Effective mass along ∇x from the ground state's density, in a hexagonal lattice with space group P6₃/mcm

In the infinite continuum, H = −∇² + (∇²√ρ)/√ρ has ground state √ρ, where

ρ = 1 + 0.15 C₁ + 0.35 C₂
C₁ = cos x + cos y + cos(x − y)
C₂ = [sin(2x − y) − sin(x − 2y) − sin(x + y)] sin z

The coordinates are the phases of the reciprocal basis vectors, in which ∇² = ∂x² + ∂x∂y + ∂y² + 0.5∂z². For small k along ∇x the lowest band is φ|k|². Bound φ = m/m*, which is also a mean-field condensate's superfluid fraction at this density.

Bounds and percentage ranges are rounded outwards (lower limits down, upper ones up). Percentages come from the printed numbers.

For periodic u, the state √ρ exp(iκ(x + u)) has energy κ²J, where J = ⟨ρ|∇(x + u)|²⟩ is a mean over the cell. The best u is exact to order κ², so φ = min J. Subdividing the cell proves 0.07 ≤ ρ ≤ 1.94, so φ ≥ 0.07. By Cauchy–Schwarz, any conserved current also gives a lower bound. A uniform one gives φ ≥ 1/⟨1/ρ⟩ ≥ 0.82. At fixed x, ρ averages to 1 + 0.15 cos x, so the best u(x) gives the harmonic mean of that, φ ≤ 0.989.

Any u has a residual r = ∇·ρ∇(x + u), and correcting it would lower J by exactly ⟨r (−∇·ρ∇)⁻¹ r⟩. Replacing ρ there by its extremes puts the minimum between J − R/0.07 and J − R/1.94, where R = ⟨r (−∇²)⁻¹ r⟩. These 18 waves are needed, with −∇²f = tf:

wave | t | mean square
f₁ = sin x | 1 | 1/2
f₂ = sin y + sin(x − y) | 1 | 1
f₃ = cos(2x − y) sin z − cos(x + y) sin z | 3.5 | 1/2
f₄ = cos y sin z − cos(x − y) sin z | 1.5 | 1/2
f₅ = sin(2x − y) + sin(x + y) | 3 | 1
f₆ = sin 2x | 4 | 1/2
f₇ = sin 2y + sin(2x − 2y) | 4 | 1
f₈ = cos 2y sin z − cos(2x − 2y) sin z | 4.5 | 1/2
f₉ = sin(2x − y) cos 2z + sin(x + y) cos 2z | 5 | 1/2
f₁₀ = cos(3x − y) sin z − cos(2x + y) sin z | 7.5 | 1/2
f₁₁ = cos(3x − 2y) sin z − cos(x + 2y) sin z | 7.5 | 1/2
f₁₂ = cos(2x − 3y) sin z − cos(x − 3y) sin z | 7.5 | 1/2
f₁₃ = sin 3x | 9 | 1/2
f₁₄ = sin 3y + sin(3x − 3y) | 9 | 1
f₁₅ = sin 3x cos 2z | 11 | 1/4
f₁₆ = sin 3y cos 2z + sin(3x − 3y) cos 2z | 11 | 1/2
f₁₇ = sin(4x − 2y) + sin(2x + 2y) | 12 | 1
f₁₈ = sin(4x − 2y) cos 2z + sin(2x + 2y) cos 2z | 14 | 1/2

∇x·∇C₁ = −f₁ − 0.5 f₂ and ∇x·∇C₂ = 1.5 f₃. So u = 0 has r = −0.15 f₁ − 0.075 f₂ + 0.525 f₃ and R = 0.15²×(1/2)/1 + 0.075²×1/1 + 0.525²×(1/2)/3.5 ≈ 0.05625, giving 0.196 ≤ φ ≤ 0.972, which gains nothing from below. Next vary u in f₁, f₂ and f₃.

−∇·(C₁∇f₁) = (1/4) f₂ + (3/4) f₅ + f₆
−∇·(C₂∇f₁) = (1/4) f₄ − (1/2) f₈ − (5/4) f₁₀
−∇·(C₁∇f₂) = (1/2) f₁ − (1/4) f₂ + (3/4) f₅ + f₇
−∇·(C₂∇f₂) = (1/4) f₄ − (1/2) f₈ − (5/4) f₁₁ + (5/4) f₁₂
−∇·(C₁∇f₃) = −f₄ − (7/4) f₈ + (5/2) f₁₀ + (5/2) f₁₁
−∇·(C₂∇f₃) = (3/8) f₅ − (5/8) f₉ − (9/4) f₁₃ − (9/8) f₁₄ + (11/4) f₁₅ + (11/8) f₁₆ + (3/2) f₁₇ − (7/4) f₁₈

With coefficients c₁, c₂ and c₃, J = 1 + 0.15 c₁ + 0.15 c₂ − 0.525 c₃ + 0.5 c₁² + 0.075 c₁c₂ + 0.9625 c₂² + 1.75 c₃². Near its minimum, u = −0.14 f₁ − 0.07 f₂ + 0.15 f₃ has J ≈ 0.9444 and
r = −0.00475 f₁ − 0.002375 f₂ + 0.040875 f₄ + 0.0039375 f₅ + 0.021 f₆ + 0.0105 f₇ + 0.002625 f₈ + 0.0328125 f₉ − 0.1175 f₁₀ − 0.086875 f₁₁ + 0.030625 f₁₂ + 0.118125 f₁₃ + 0.0590625 f₁₄ − 0.144375 f₁₅ − 0.0721875 f₁₆ − 0.07875 f₁₇ + 0.091875 f₁₈.
Then R ≈ 0.00495 (its largest parts being 19% from f₁₀, 16% from f₁₃ and 11% from f₄), so 0.873 ≤ φ ≤ 0.942. The best u has the symmetry of ∇x·∇ρ, and all such waves up to a cutoff give:

symmetrized waves in u | J ≤ | φ ≥ | φ ≤ | width/(1 − φ) | time
7 with t ≤ 3.5 | 0.944 | 0.879 | 0.942 | 101% | 1 ms
17 with t ≤ 7 | 0.944 | 0.881 | 0.942 | 98% | 1 ms
39 with t ≤ 12 | 0.940 | 0.925 | 0.939 | 23% | 1 ms
91 with t ≤ 21 | 0.9385 | 0.9329 | 0.9383 | 8.7% | 2 ms
205 with t ≤ 37.5 | 0.93789 | 0.93694 | 0.93785 | 1.5% | 4 ms
456 with t ≤ 64.5 | 0.93778 | 0.93761 | 0.93778 | 0.27% | 11 ms

So 1.06634 ≤ m*/m ≤ 1.06655. The table's percentages take 1 − φ as 0.06222. Second order in ρ − 1 gives 1 − 0.05625, which is provably too high, by 9.5% to 9.9% of 1 − φ. Along ∇z, φ lies in [0.9858, 0.9859], so that direction is lighter.

Changing the modulation gives:

ρ | second order | certified φ
1 + 0.075 C₁ + 0.175 C₂ | 0.9859 | [0.9856, 0.9857]
1 − 0.075 C₁ − 0.175 C₂ | 0.9859 | [0.9855, 0.9856]
1 + 0.35 C₂ | 0.9606 | [0.9565, 0.9567]
1 + 0.15 C₁ | 0.9831 | [0.9834, 0.9835]